Rydberg blockade on a 19-site patch of the maple-leaf lattice, at detuning Δ = 1

19 atoms sit on a triangular grid of spacing 1 (dots are empty):
 .   .   1   2
   3   4   5   6
 7   8   .   9
  10  11  12  13
14  15  16  17
   .   .  18  19
A radius of 1.3 blockades 36 pairs. No such pair may be doubly excited. In units of half the Rabi frequency, H = −Σ σˣᵢ − Δk on the allowed configurations, where k counts excited atoms and Δ = 1. Bound the lowest energy E₀.

Bounds, including those on Hψ/ψ, ⟨k⟩ and the cliques' levels, are rounded outwards (lower ones down, upper ones up). Widths come from the printed bounds.

Keeping the blockade only inside the cliques {1,4}, {2,5,6}, {3,7,8}, {9,12,13}, {10,14}, {11,15,16}, {17,18,19} enlarges the space, which can only lower the energy. Each clique is then a superatom whose drive grows as √size, with lowest level −(1 + √(1 + 4×3))/2 > −2.303 and −(1 + √(1 + 4×2))/2 = −2, so E₀ ≥ −5×2.303 − 2×2 = −15.515.

Off-diagonal elements are ≤ 0, so E₀ ≥ min Hψ/ψ for any ψ > 0 (Barta). The N(k) configurations with k excitations leave at most F(k) atoms free to be excited. Take ψ = 0.83ᵏ. Then Hψ/ψ (last column) is lowest for an excited set that leaves the most free:
k | N | such a set | its free atoms | F | −k/0.83 − k − 0.83F ≥
0 | 1 | {} | {1…19} | 19 | −15.77
1 | 19 | {14} | {1…9,11,12,13,16,17,18,19} | 16 | −15.49
2 | 135 | {1,6} | {3,7,8,10…19} | 13 | −15.2
3 | 451 | {1,3,6} | {10…19} | 10 | −14.92
4 | 736 | {1,6,13,19} | {3,7,8,10,11,14,15,16} | 8 | −15.46
5 | 561 | {1,3,6,13,19} | {10,11,14,15,16} | 5 | −15.18
6 | 173 | {1,6,13,14,16,19} | {3,7,8} | 3 | −15.72
7 | 18 | {1,3,6,10,13,16,19} | {} | 0 | −15.44
So this ψ gives E₀ ≥ −15.77. From above, ψ = 0.85ᵏ weights the rows by N×0.7225ᵏ ≈ 1, 13.7, 70.5, 170, 201, 110, 24.6, 1.85. The unrounded weights give ⟨k⟩ ≥ 3.6777, so E₀ ≤ −(1 + 2/0.85)⟨k⟩ ≤ −12.33.

Now let ψ be any function of k. Barta gives E₀ ≥ −15.33 if every ratio r(k) = ψ(k+1)/ψ(k) has F(k)r(k) ≤ 15.33 − k − k/r(k−1). Rounding each down:
  r(0) = 15.33/19 → 0.8068
  r(1) = (15.33 − 1 − 1/0.8068)/16 → 0.8181
  r(2) = (15.33 − 2 − 2/0.8181)/13 → 0.8373
  r(3) = (15.33 − 3 − 3/0.8373)/10 → 0.8747
  r(4) = (15.33 − 4 − 4/0.8747)/8 → 0.8446
  r(5) = (15.33 − 5 − 5/0.8446)/5 → 0.882
  r(6) = (15.33 − 6 − 6/0.882)/3 → 0.8424
and finally 15.33 − 7 − 7/0.8424 ≈ 0.020 ≥ 0. This is a tridiagonal eigenproblem with squared off-diagonals (k+1)F(k) = 19, 32, 39, 40, 40, 30, 21. Rayleigh's upper bound replaces F(k) by its mean (k+1)N(k+1)/N(k), giving 19, 2²×135/19 ≈ 28.4, 3²×451/135 ≈ 30.1, 4²×736/451 ≈ 26.1, 5²×561/736 ≈ 19.1, 6²×173/561 ≈ 11.1, 7²×18/173 ≈ 5.10.

Barta's and Rayleigh's bounds, each optimized separately, with parameters counted after symmetry and widths relative to the 6.0696 that driving provably gains below −7:
  ψ(k), from the two tridiagonal eigenvalues (7 parameters): [−15.3287, −12.3958], 48%
  a factor per excited atom (19 parameters, 0.1 s): [−15.0113, −12.9717], 34%
  × a function of k (25 parameters, 0.1 s): [−14.4458, −12.9835], 24%
  × a factor per free atom (42 parameters, 0.7 s): [−13.4239, −13.0581], 6.0%
  × pair factors at distance 2 in the blockade graph (77 parameters, 4 s): [−13.2995, −13.0616], 3.9%
  eigenvector (all 2094 configurations): [−13.0697, −13.0696]

Elsewhere ψ(k) gives [−4.10, −3.84] at Δ = −4, [−11.27, −9.31] at Δ = 0, [−20.38, −16.89] at Δ = 2 and [−141.04, −140.25] at Δ = 20. For large Δ the ends approach −7Δ − 21/Δ and −7Δ − 5.10/Δ.